Free energy of the three-state Potts antiferromagnet on a two-dimensional net with coordination 4 and 6

The infinite net has sites A, B and C in each cell (x,y). The bonds are A–B(−1,−1), A–B(−1,1), A–C, A–C(0,−1), B–C, B–C(0,−1), C–C(0,1) and their translates, where a bare letter means cell 0. Each site has one of the colours a, b, c, and δᵢⱼ is 1 for equal colours and 0 otherwise. The Boltzmann weight has a factor (3/5)^δᵢⱼ for each bond. Z sums these weights on a box of N sites with free boundaries. Bound p = lim (ln Z)/N, which is −βf per site.

Bounds are rounded outwards (lower ones down, upper ones up). Gaps and percentages come from the printed numbers.

The best product state found is uniform. By Gibbs–Bogoliubov, p is at least any state's entropy plus its mean log weight, here ln 3 + (7/9) ln(3/5), so p ≥ 0.7013.

Order the sites by y, then x, then letter, and write the weight as a product of one factor W per site, which depends on that site and on a few earlier ones, its shield. Summing over the last site turns its W into a number R(shield), and so on backwards, so each site multiplies Z by between min R and max R. Moving a positive factor from some sites in one W to their translates in another leaves p unchanged, and can make R more even. Each site is numbered 0, and its shield 1, 2, … is the first k of its list, but always includes those before the semicolon, with which it interacts.
A: C(0,−1), B(−1,−1); C(−1,0), B(−1,0), A(1,−1), C(1,−1), B(0,−1), B(−2,0)
B: A(1,−1), C(0,−1); A, C(1,−1), B(−1,0), B(0,−1), A(2,−1), C(−1,0)
C: B, A, C(0,−1); B(−1,0), C(1,−1), B(0,−1), C(−1,0), A(2,−1)
Shield states are listed up to permuting the colours.

With nothing moved, only the sites that interact with site 0 matter.
A: W = (3/5)^(δ₀₁ + δ₀₂), so R(aa) = 9/25 + 2 = 59/25, R(ab) = 2×3/5 + 1 = 11/5.
B: W = (3/5)^(δ₀₁ + δ₀₂), so R(aa) = 9/25 + 2 = 59/25, R(ab) = 2×3/5 + 1 = 11/5.
C: W = (3/5)^(δ₀₁ + δ₀₂ + δ₀₃), so R(aaa) = 27/125 + 2 = 277/125, R(aab) = R(aba) = R(abb) = 9/25 + 3/5 + 1 = 49/25, R(abc) = 3×3/5 = 9/5.
Hence 11/5 × 11/5 × 9/5 ≤ e^(3p) ≤ 59/25 × 59/25 × 277/125, and 0.721 ≤ p ≤ 0.838.

At k = 2, move factors from 2,3 of C to 0,1 of A and 1,3 of C to 0,2 of B.
A: W = (3/5)^(δ₀₁ + δ₀₂) · (10/9)^δ₀₁, so R(aa) = 2/5 + 2 = 12/5, R(ab) = 2/3 + 3/5 + 1 = 34/15.
B: W = (3/5)^(δ₀₁ + δ₀₂) · (10/9)^δ₀₂, so R(aa) = 2/5 + 2 = 12/5, R(ab) = 3/5 + 2/3 + 1 = 34/15.
C: W = (3/5)^(δ₀₁ + δ₀₂ + δ₀₃) · (9/10)^(δ₁₃ + δ₂₃), so R(aaa) = 0.175 + 2×0.810 = 1.795, R(aab) = 0.360 + 0.600 + 1 = 1.960, R(aba) = R(abb) = 0.324 + 0.540 + 0.900 = 1.764, R(abc) = 3×0.600 = 1.800.
Hence, rounding outwards, 34/15 × 34/15 × 1.764 ≤ e^(3p) ≤ 12/5 × 12/5 × 1.960, and 0.734 ≤ p ≤ 0.808.

At k = 3, move factors from 1,2 of B to 0,3 of A; 2,3 of C to 0,1 of A; 1,2 of C to 0,3 of B and 1,3 of C to 0,2 of B.
A: W = (3/5)^(δ₀₁ + δ₀₂) · (18/17)^δ₀₃ · (15/14)^δ₀₁, so R(aaa) = 0.408 + 2 = 2.408, R(aab) = 0.386 + 1.059 + 1 = 2.445, R(aba) = 0.681 + 0.600 + 1 = 2.281, R(abb) = 0.643 + 0.635 + 1 = 2.278, R(abc) = 0.643 + 0.600 + 1.059 = 2.302.
B: W = (3/5)^(δ₀₁ + δ₀₂) · (17/18)^δ₁₂ · (15/14)^(δ₀₂ + δ₀₃), so R(aaa) = 0.3903 + 2×0.9444 ≈ 2.279, R(aab) = 0.3643 + 1.0119 + 0.9444 ≈ 2.321, R(aba) = 2×0.643 + 1 = 2.286, R(abb) = 0.600 + 0.689 + 1 = 2.289, R(abc) = 0.600 + 0.643 + 1.071 = 2.314.
C: W = (3/5)^(δ₀₁ + δ₀₂ + δ₀₃) · (14/15)^(δ₁₂ + δ₁₃ + δ₂₃), so R(aaa) = 0.176 + 2×0.813 = 1.802, R(aab) = R(aba) = R(abb) = 0.336 + 0.560 + 0.933 = 1.829, R(abc) = 3×0.600 = 1.800.
Hence, rounding outwards, 2.278 × 2.279 × 1.800 ≤ e^(3p) ≤ 2.445 × 2.321 × 1.830, and 0.744 ≤ p ≤ 0.781.

At k = 4, move factors from 1,2 of A to 0,4 of C; 1,2 of B to 0,3 of A; 2,3 of C to 0,1 of A; 1,2 of C to 0,3 of B and 1,3 of C to 0,2 of B.
A: W = (3/5)^(δ₀₁ + δ₀₂) · (17/18)^(−δ₀₃ + δ₁₂) · (16/15)^δ₀₁, so R(aaaa) = R(aaab) = 0.3840 + 2×0.9444 ≈ 2.273, R(aaba) = R(aabb) = R(aabc) = 0.363 + 1 + 0.944 = 2.307, R(abaa) = R(abab) = R(abac) = 0.678 + 0.600 + 1 = 2.278, R(abba) = R(abbb) = R(abbc) = 0.640 + 0.635 + 1 = 2.275, R(abca) = R(abcb) = R(abcc) = 0.640 + 0.600 + 1.059 = 2.299.
B: W = (3/5)^(δ₀₁ + δ₀₂) · (17/18)^δ₁₂ · (16/15)^(δ₀₂ + δ₀₃), so R(aaaa) = R(aaab) = 0.3868 + 2×0.9444 ≈ 2.276, R(aaba) = R(aabb) = R(aabc) = 0.3627 + 1.0074 + 0.9444 ≈ 2.315, R(abaa) = R(abab) = R(abac) = 2×0.640 + 1 = 2.280, R(abba) = R(abbb) = R(abbc) = 0.600 + 0.683 + 1 = 2.283, R(abca) = R(abcb) = R(abcc) = 0.600 + 0.640 + 1.067 = 2.307.
C: W = (3/5)^(δ₀₁ + δ₀₂ + δ₀₃) · (18/17)^δ₀₄ · (15/16)^(δ₁₂ + δ₁₃ + δ₂₃), so R(aaaa) = 0.188 + 2×0.824 = 1.836, R(aaab) = 0.178 + 0.872 + 0.824 = 1.874, R(aaba) = R(abaa) = R(abbb) = 0.3574 + 0.5625 + 0.9375 ≈ 1.857, R(aabb) = R(abab) = R(abba) = 0.3375 + 0.5956 + 0.9375 ≈ 1.871, R(aabc) = R(abac) = R(abbc) = 0.3375 + 0.5625 + 0.9926 ≈ 1.893, R(abca) = R(abcb) = R(abcc) = 0.635 + 2×0.600 = 1.835.
Hence, rounding outwards, 2.272 × 2.275 × 1.835 ≤ e^(3p) ≤ 2.308 × 2.315 × 1.893, and 0.749 ≤ p ≤ 0.772.

Next, arbitrary moved factors are optimized for each side separately, the lower one by a local search. The upper bound is then the Markov entropy decomposition, which replaces the entropy per site by that of a site given its shield. Gaps are relative to Δ = p − 0.7013, the gain over uniformly random states, which is 0.0588 at the midpoint of the best bounds.
k | shield states | p ≥ | p ≤ | gap/Δ | time
2 | 9 | 0.737 | 0.804 | 114% | 0.06 s
3 | 15 | 0.749 | 0.778 | 49% | 0.07 s
4 | 42 | 0.753 | 0.765 | 20% | 0.08 s
5 | 123 | 0.7574 | 0.7625 | 8.7% | 0.1 s
6 | 366 | 0.7592 | 0.7612 | 3.4% | 0.2 s
7 | 1,095 | 0.75970 | 0.76058 | 1.5% | 0.6 s
8 | 3,282 | 0.75990 | 0.76028 | 0.65% | 6 s

The Bethe approximation, 0.7647, lies 7.5% of Δ above the best upper bound. At k = 6, the upper bound is 0.838 with nothing moved, no better with one-site factors, 0.7632 with pairs and 0.7612 with triples, as with all factors.

The local distribution that attains the k = 8 upper bound has, uncertified, ⟨δᵢⱼ⟩ = 0.240, against 0.333 in the product state. With the weight (3/5)^(δᵢⱼ) changed to w^(δᵢⱼ), w = 4/7 gives p ≤ 0.73334 and w = 63/100 gives p ≤ 0.78806. As p is convex in ln w, with slope (7/3)⟨δᵢⱼ⟩, chords to p ≥ 0.75990 prove 0.233 ≤ ⟨δᵢⱼ⟩ ≤ 0.248, averaged over bonds. For the entropy s = p − (7/3)⟨δᵢⱼ⟩ ln(3/5) that means 1.037 ≤ s ≤ 1.056, out of ln 3 = 1.099.